A Lovász matrix for seven Pauli strings on four qubits

Each site has a spin ½ with Pauli matrices X, Y, Z, and a string is a product of these. Enclose the lowest eigenvalue E₀ of
  (a) H = −2X₁X₂ − 4Z₁X₂ − 4X₁Y₂ + 2X₁Z₃ + 2Z₁Z₄ + 3Z₂Z₃ − X₁X₃Y₄
  (b) H = X₁X₂ − Z₁X₂ + X₁Y₂ + X₁Z₃ + Z₁Z₄ + Z₂Z₃ + X₁X₃Y₄

Bounds are rounded outwards (lower ones down, upper ones up). Percentages come from the rounded numbers as printed.

(a) These terms anticommute:
  X₁X₂ with Z₁X₂, X₁Y₂, Z₁Z₄, Z₂Z₃
  Z₁X₂ with X₁Z₃, Z₂Z₃, X₁X₃Y₄
  X₁Y₂ with Z₁Z₄, Z₂Z₃
  X₁Z₃ with Z₁Z₄, X₁X₃Y₄
  Z₂Z₃ with X₁X₃Y₄
On any set of mutually anticommuting strings P, Σ⟨P⟩² ≤ 1, because the operator Σ⟨P⟩P has the mean Σ⟨P⟩² and squares to that same number. These inequalities can be added with weights. The weighted sets
  2 × {X₁X₂, Z₁X₂, Z₂Z₃}
  3 × {X₁X₂, X₁Y₂, Z₂Z₃}
  4 × {X₁X₂, X₁Y₂, Z₁Z₄}
  4 × {Z₁X₂, X₁Z₃, X₁X₃Y₄}
  1 × {Z₁X₂, Z₂Z₃, X₁X₃Y₄}
add up to 9⟨X₁X₂⟩² + 7⟨Z₁X₂⟩² + 7⟨X₁Y₂⟩² + 4⟨X₁Z₃⟩² + 4⟨Z₁Z₄⟩² + 6⟨Z₂Z₃⟩² + 5⟨X₁X₃Y₄⟩² ≤ 14. By Cauchy–Schwarz, with each squared coupling divided by its coefficient in that sum,
  ⟨H⟩² ≤ 14·(4/9 + 16/7 + 16/7 + 4/4 + 4/4 + 9/6 + 1/5) = 5491/45,
so E₀ ≥ −17√95/15 ≥ −11.0464.

The strings X₁X₂, Z₂Z₃, X₁X₃Y₄, X₁Z₃, Z₁Z₄ form an odd cycle in which only neighbours anticommute, so such sets need not be optimal. Write H = Σ hₖPₖ, in the order of H's terms. For a real symmetric N ⪰ 0, the operator Σ NₖₗPₖPₗ is a sum of squares, and the entries of anticommuting pairs drop out of it. With Nₖₗ = −2hₖhₗ for commuting pairs, take N =
  [6, −12, 12, 8, −3, −3, −4]
  [−12, 34, −32, −13, 16, −3, 9]
  [12, −32, 32, 16, −12, −1, −8]
  [8, −13, 16, 17, 3, −12, −4]
  [−3, 16, −12, 3, 15, −12, 4]
  [−3, −3, −1, −12, −12, 16, 0]
  [−4, 9, −8, −4, 4, 0, 4]
It is positive semidefinite, since
  xᵀNx = (1/4)(−4x₁ + 9x₂ − 8x₃ − 4x₄ + 4x₅ + 4x₇)² + (1/2)(2x₁ − 3x₂ + 4x₃ + 4x₄ + x₅ − 3x₆)² + (1/5)(2x₂ + 5x₄ + 5x₅ − 6x₆)² + (1/8)(−8x₂ + 8x₃ − 6x₅ + 5x₆)² + (1/16)(2x₂ + 4x₅ − 3x₆)² + (1/320)(8x₂ + 11x₆)² + (15/64)x₆².
All cross terms cancel in 2H² + Σ NₖₗPₖPₗ = 2·54 + 124. So H² ≤ 116 and E₀ ≥ −2√29 ≥ −10.7704.

For an upper bound, take these blocks side by side (unnormalized, with Z = 1 on ↑):
  7|↑↑⟩ + (4 + i)|↑↓⟩ + (3 − 3i)|↓↑⟩ + (1 + 3i)|↓↓⟩ on sites 1 and 2, with ⟨X₁⟩ = 28/47, ⟨Z₁⟩ = 19/47, ⟨Z₂⟩ = 20/47, ⟨X₁X₂⟩ = 16/47, ⟨X₁Y₂⟩ = 36/47, ⟨Z₁X₂⟩ = 34/47
  |↓↓⟩ on sites 3 and 4, with ⟨Z₃⟩ = ⟨Z₄⟩ = −1, ⟨X₃Y₄⟩ = 0
A term's mean is the product of its parts' means in the blocks. This gives ⟨H⟩ = −2·(16/47) − 4·(34/47) − 4·(36/47) + 2·(28/47)·(−1) + 2·(19/47)·(−1) + 3·(20/47)·(−1) = −466/47 ≤ −9.9148.

Hence −10.7704 ≤ E₀ ≤ −9.9148, a gap of 8.6% of the trial energy's depth below the spectrum's mean (at 0). Numerically (uncertified) E₀ ≈ −10.0662, so the lower bound has 82% of the slack.

(b) The weighted sets
  1 × {X₁X₂, X₁Y₂, Z₂Z₃}
  2 × {X₁X₂, X₁Y₂, Z₁Z₄}
  2 × {Z₁X₂, X₁Z₃, X₁X₃Y₄}
  1 × {Z₁X₂, Z₂Z₃, X₁X₃Y₄}
add up to 3⟨X₁X₂⟩² + 3⟨Z₁X₂⟩² + 3⟨X₁Y₂⟩² + 2⟨X₁Z₃⟩² + 2⟨Z₁Z₄⟩² + 2⟨Z₂Z₃⟩² + 3⟨X₁X₃Y₄⟩² ≤ 6. By Cauchy–Schwarz,
  ⟨H⟩² ≤ 6·(1/3 + 1/3 + 1/3 + 1/2 + 1/2 + 1/2 + 1/3) = 17,
so E₀ ≥ −√17 ≥ −4.1232.

With Nₖₗ = −5hₖhₗ for commuting pairs, take N =
  [6, 5, 6, −5, 3, 1, −5]
  [5, 6, 5, −3, 5, −1, −6]
  [6, 5, 6, −5, 3, 1, −5]
  [−5, −3, −5, 8, 1, −5, 3]
  [3, 5, 3, 1, 7, −5, −5]
  [1, −1, 1, −5, −5, 7, 1]
  [−5, −6, −5, 3, −5, 1, 6]
It is positive semidefinite, since
  xᵀNx = (1/6)(6x₁ + 5x₂ + 6x₃ − 5x₄ + 3x₅ + x₆ − 5x₇)² + (1/66)(11x₂ + 7x₄ + 15x₅ − 11x₆ − 11x₇)² + (1/5)(−3x₄ − 3x₅ + 5x₆)² + (1/220)(3x₄ + 8x₅)² + (5/4)x₄².
All cross terms cancel in 5H² + Σ NₖₗPₖPₗ = 5·7 + 46. So H² ≤ 81/5 and E₀ ≥ −9√5/5 ≥ −4.0250.

For an upper bound, take these blocks side by side:
  −2i|↑↑↓⟩ + 3|↑↓↑⟩ − i|↓↑↓⟩ + 7|↓↓↑⟩ on sites 1, 3 and 4, with ⟨X₁⟩ = 46/63, ⟨Z₁⟩ = −37/63, ⟨Z₃⟩ = −53/63, ⟨X₁Z₃⟩ = −38/63, ⟨Z₁Z₄⟩ = −43/63, ⟨X₁X₃Y₄⟩ = −34/63
  4|↑⟩ + (−2 − i)|↓⟩ on site 2, with ⟨X₂⟩ = −16/21, ⟨Y₂⟩ = −8/21, ⟨Z₂⟩ = 11/21
This gives ⟨H⟩ = (46/63)·(−16/21) − (−37/63)·(−16/21) + (46/63)·(−8/21) − 38/63 − 43/63 + (11/21)·(−53/63) − 34/63 = −4694/1323 ≤ −3.5479.

Hence −4.0250 ≤ E₀ ≤ −3.5479, a gap of 13% of the trial energy's depth below the spectrum's mean (at 0). Numerically E₀ ≈ −3.6923, so the lower bound has 70% of the slack.